Ground-state phase diagram of the 4-state Potts model on the honeycomb lattice

The infinite honeycomb lattice consists of the integer points (x, y) with x − y not divisible by 3, with metric R² = x² + xy + y². Each site has one of 4 colours s, and H = Σ J δ(sᵢ, sⱼ), counting each pair once, with couplings labelled by symmetry class.

class | R² | example | pairs per site
1 | 1 | (1,0) to (0,1) | 3/2
3 | 4 | (−1,0) to (1,0) | 3/2
5 | 9 | (−2,0) to (1,0) | 3

Bound the ground-state energy per site, E₀, for all real J₁, J₃ and J₅.

With spatial averages P = ⟨δ(sᵢ, sⱼ)⟩, the energy per site is E = (3/2)J₁P₁ + (3/2)J₃P₃ + 3J₅P₅. An inequality that holds in every state of a small cluster can be averaged over all the cluster's symmetry images. That makes it a linear constraint on these moments in any configuration, periodic or not. Below, a, b, c, … are the values on a cluster's sites, in order, and brackets give the classes of their pairs.

On the straight row a (−1,0), b (1,0), c (2,0) [bc in class 1; ab in 3; ac in 5], weights 1, −1, 1 give ⟨Σ N²⟩ = 3 − 2P₁ − 2P₃ + 2P₅ ≥ 1, or L₁ = 1 − P₁ − P₃ + P₅ ≥ 0. Here N is the total weight of the sites of one colour, and 4 integers with a given sum have the least Σ N² when as equal as possible.
On the sites of L₁, weights 1, 1, −1 give ⟨Σ N²⟩ = 3 − 2P₁ + 2P₃ − 2P₅ ≥ 1, or L₂ = 1 − P₁ + P₃ − P₅ ≥ 0.
On the sites of L₁, weights −1, 1, 1 give ⟨Σ N²⟩ = 3 + 2P₁ − 2P₃ − 2P₅ ≥ 1, or L₃ = 1 + P₁ − P₃ − P₅ ≥ 0.
On the 4-site cluster a (0,2), b (0,1), c (1,0), d (2,0) [ab, bc, cd in 1; da in 3], one of a = b, b = c, c = d, d ≠ a must fail. Their failure rates obey 3(1 − P₁) + (P₃) ≥ 1, or L₄ = 2 − 3P₁ + P₃ ≥ 0.
On (1,0), (2,0), (0,1) [ab, ac in 1; bc in a further class 2, with R² = 3], weights −1, 1, 1 give ⟨Σ N²⟩ = 3 − 4P₁ + 2P₂ ≥ 1, or 1 − 2P₁ + P₂ ≥ 0. On the centred triangle a (−1,0), b (2,0), c (0,1), d (−1,3) [ac, bc, cd in 2; ab, ad, bd in 5], weights 1, 1, −1, 1 give ⟨Σ N²⟩ = 4 + 6P₅ − 6P₂ ≥ 1+1, or 1 + 3P₅ − 3P₂ ≥ 0. Adding these two with weights 3 and 1 cancels P₂ and leaves L₅ = 4 − 6P₁ + 3P₅ ≥ 0.

These, with the obvious P₁ ≥ 0, P₃ ≥ 0 and P₅ ≥ 0, enclose a polytope with 8 vertices. As E is linear, its least value at a vertex bounds E₀ from below.

vertex | k with Lₖ = 0 | P₁ | P₃ | P₅ | E
I | 1, 2, 3, 4 | 1 | 1 | 1 | (3J₁ + 3J₃ + 6J₅)/2
II | 2, 3 | 0 | 0 | 1 | 3J₅
III | 2, 4 | 2/3 | 0 | 1/3 | J₁ + J₅
IV | 4, 5 | 2/3 | 0 | 0 | J₁
V | 1, 4, 5 | 5/6 | 1/2 | 1/3 | (5J₁ + 3J₃ + 4J₅)/4
VI | 1, 3 | 0 | 1 | 0 | 3J₃/2
VII | – | 0 | 0 | 0 | 0
VIII | 1, 5 | 2/3 | 1/3 | 0 | (2J₁ + J₃)/2

Periodic structures realize these:
I: colour 1 everywhere.
II: colour 1 where x − y ≡ 1 mod 3; otherwise colour 2 (2-site cell).
III: colour 1 where x − y ≡ 1, 2 mod 6; otherwise colour 2 (4-site cell).
IV: colour 1 where x − y ≡ 1, 2 mod 9; colour 2 for 4, 5; otherwise colour 3 (6-site cell).
V: colour 1 where x − y ≡ 1, 2, 4, 5 mod 12; otherwise colour 2 (8-site cell).
VI: colour 1 at (0,1), (2,1); colour 2 at (2,0), (0,2); colour 3 at (1,0), (1,2); otherwise colour 4, with periods (2,2), (−2,4) (8-site 2×2 cell).
VII: colour 1 where x − y ≡ 1, 8 mod 12; colour 2 for 4, 11; colour 3 for 2, 7; otherwise colour 4 (8-site cell).
VIII: colour 1 at (0,−1), (1,−1), (−1,0), (1,0), (−1,1), (0,1); colour 2 at (2,0), (4,0), (2,1), (3,1), (0,5), (1,5); otherwise colour 3, with periods (3,3), (−3,6) (18-site 3×3 cell).

As all 8 are realized, the bound is always exact. A realized vertex is a ground state wherever no adjacent vertex (in brackets) is lower, for example:
II: J₁ + J₃ ≥ 0 (I), J₁ ≥ 2J₅ (III), J₃ ≥ 2J₅ (VI), J₅ ≤ 0 (VII).
III: J₁ + 3J₃ + 4J₅ ≥ 0 (I), 2J₅ ≥ J₁ (II), J₅ ≤ 0 (IV).
IV: J₅ ≥ 0 (III), J₁ + 3J₃ + 4J₅ ≥ 0 (V), J₁ ≤ 0 (VII), J₃ ≥ 0 (VIII).
V: J₁ + 3J₃ + 8J₅ ≥ 0 (I), J₁ + 3J₃ + 4J₅ ≤ 0 (IV), J₁ + J₃ + 4J₅ ≤ 0 (VIII).
VI: J₁ + 2J₅ ≥ 0 (I), 2J₅ ≥ J₃ (II), J₃ ≤ 0 (VII), J₁ ≥ J₃ (VIII).
VII: J₅ ≥ 0 (II), J₁ ≥ 0 (IV), J₃ ≥ 0 (VI).
VIII: J₃ ≤ 0 (IV), J₁ + J₃ + 4J₅ ≥ 0 (V), J₃ ≥ J₁ (VI).

The last table starts from the box in which each moment has its own range, and admits the Lₖ by cluster size. It counts the region's vertices and those that a structure realizes. The searches whose results were kept took 0.05 s, with candidate clusters and inequalities already listed.

inequalities | vertices | realized | relative volume
none | 8 | 4 | 2.15
up to 3 sites | 5 | 4 | 1.07
up to 4 sites | 8 | 8 | 1.00